Levels of the one-dimensional well sech⁸(x), from integrals of the potential

On the whole line, H = −d²/dx² − g v(x), with v = sech⁸(x). Write its levels as −κ², with κ₁ > κ₂ > …. Bound κ₁ for g = 1.2, 4, 9.9, 20, 30 and 100, using only integrals of v and its derivatives. Relative errors are in brackets.

Bounds are rounded outwards (lower ones down, upper ones up). Percentages come from the printed numbers.

The Faddeev–Zakharov trace identities say that Σκ = I₁ + m₀, Σκ³ = I₃ − 3m₂, Σκ⁵ = I₅ + 5m₄ and Σκ⁷ = I₇ − 7m₆. The I are the Korteweg–de Vries integrals below, and mₙ = −∫₀^∞ kⁿ ln|t(k)| dk/π, where t is the transmission amplitude. Since |t| ≤ 1, the mₙ are moments of a positive measure, and dropping them gives bounds that alternate in direction.

Here v′ = −8 tanh(x) sech⁸(x) and v″ = 8(9 tanh²(x) − 1) sech⁸(x). Over the whole line, and enclosed in interval arithmetic,
∫v = 32/35 ≈ 0.9142857
∫v² = 4096/6435 ≈ 0.6365190
∫v³ = 1048576/2028117 ≈ 0.51701948
∫v⁴ = 134217728/300540195 ≈ 0.4465883
∫v′² = 262144/109395 ≈ 2.396307
∫vv′² = 67108864/50702925 ≈ 1.3235699
∫v″² = 58720256/2078505 ≈ 28.25120

I₁ = (1/4)∫gv ≈ 0.2285714g
I₃ = (3/16)∫g²v² ≈ 0.1193473g²
I₅ = (5/32)∫(g³v³ − g²v′²/2) ≈ 0.08078429g³ − 0.1872115g²
I₇ = (35/256)∫(g⁴v⁴ − 2g³vv′² + g²v″²/5) ≈ 0.06105699g⁴ − 0.3619136g³ + 0.7724937g²

For g ≤ 9.9 there is exactly one level: I₁ > 0 requires one, a wall at x = 0 removes at most one, and a validated node count finds none on either side of it. So κ₁ lies above I₁ and I₅^(1/5) (if I₅ > 0), and below I₃^(1/3) and I₇^(1/7). Cauchy–Schwarz does better: m₂² ≤ m₀m₄ raises the lower bound, and m₄² ≤ m₂m₆ lowers the upper one. Errors are measured from the middle of the node count's interval.
- g = 1.2: the four integrals are about 0.274286, 0.171860, −0.129989 and 0.613612. So κ₁ is above 0.274 (40%), and below 0.556 (21%) and 0.933 (103%). Cauchy–Schwarz leaves 0.344 (25%) to 0.512 (12%), and node counting gives 0.4586 < κ₁ < 0.4587.
- g = 4: the four integrals are about 0.914286, 1.90956, 2.17481 and 4.82802. So κ₁ is above 0.91 (24%) and 1.168 (2.9%), and below 1.241 (3.2%) and 1.253 (4.2%). Cauchy–Schwarz leaves 1.182 (1.7%) to 1.2097 (0.60%), and node counting gives 1.20248 < κ₁ < 1.20249.
- g = 9.9: the four integrals are about 2.26286, 11.6972, 60.0363 and 311.059. So κ₁ is above 2.2628 (0.28%) and 2.26820 (0.041%), and below 2.27001 (0.039%) and 2.2705 (0.060%). Cauchy–Schwarz leaves 2.26857 (0.025%) to 2.269217 (0.0039%), and node counting gives 2.269128 < κ₁ < 2.269129.

With any number of levels, κ₁³ ≤ I₃, κ₁⁷ ≤ I₇ and κ₁² ≥ I₅/I₃. If κ₁³ has to exceed I₃/2, then κ₁⁵ + (I₃ − κ₁³)^(5/3) ≥ I₅ is stronger.
- g = 20: the four integrals are about 4.57143, 47.7389, 571.390 and 7182.81. So κ₁ is below 3.628 (2.1%) and 3.55549 (0.025%), and above 3.459 (2.7%) and 3.5519 (0.076%). As I₁ exceeds the best upper bound, there are at least two levels. Node counting gives 3.554598 < κ₁ < 3.554599, and numerically κ ≈ 3.555 and 1.363, whose cubes make up 99% of I₃.
- g = 30: the four integrals are about 6.85714, 107.413, 2012.69 and 40379.7. So κ₁ is below 4.76 (4.8%) and 4.5502 (0.16%), and above 4.32 (4.9%) and 4.54272 (0.0040%). As I₁ exceeds the best upper bound, there are at least two levels. Node counting gives 4.542901 < κ₁ < 4.542902, and numerically κ ≈ 4.543 and 2.389, whose cubes make up 99.99% of I₃.
- g = 100: the four integrals are about 22.8571, 1193.47, 78912.2 and 5751510. So κ₁ is below 10.61 (17%) and 9.25 (2.4%), and above 8.13 (10%). As I₁ exceeds twice the best upper bound, there are at least three levels. Node counting gives 9.033 < κ₁ < 9.034, and numerically κ ≈ 9.034, 6.954, 4.749 and 2.338, whose cubes make up all but at most 0.01% of I₃.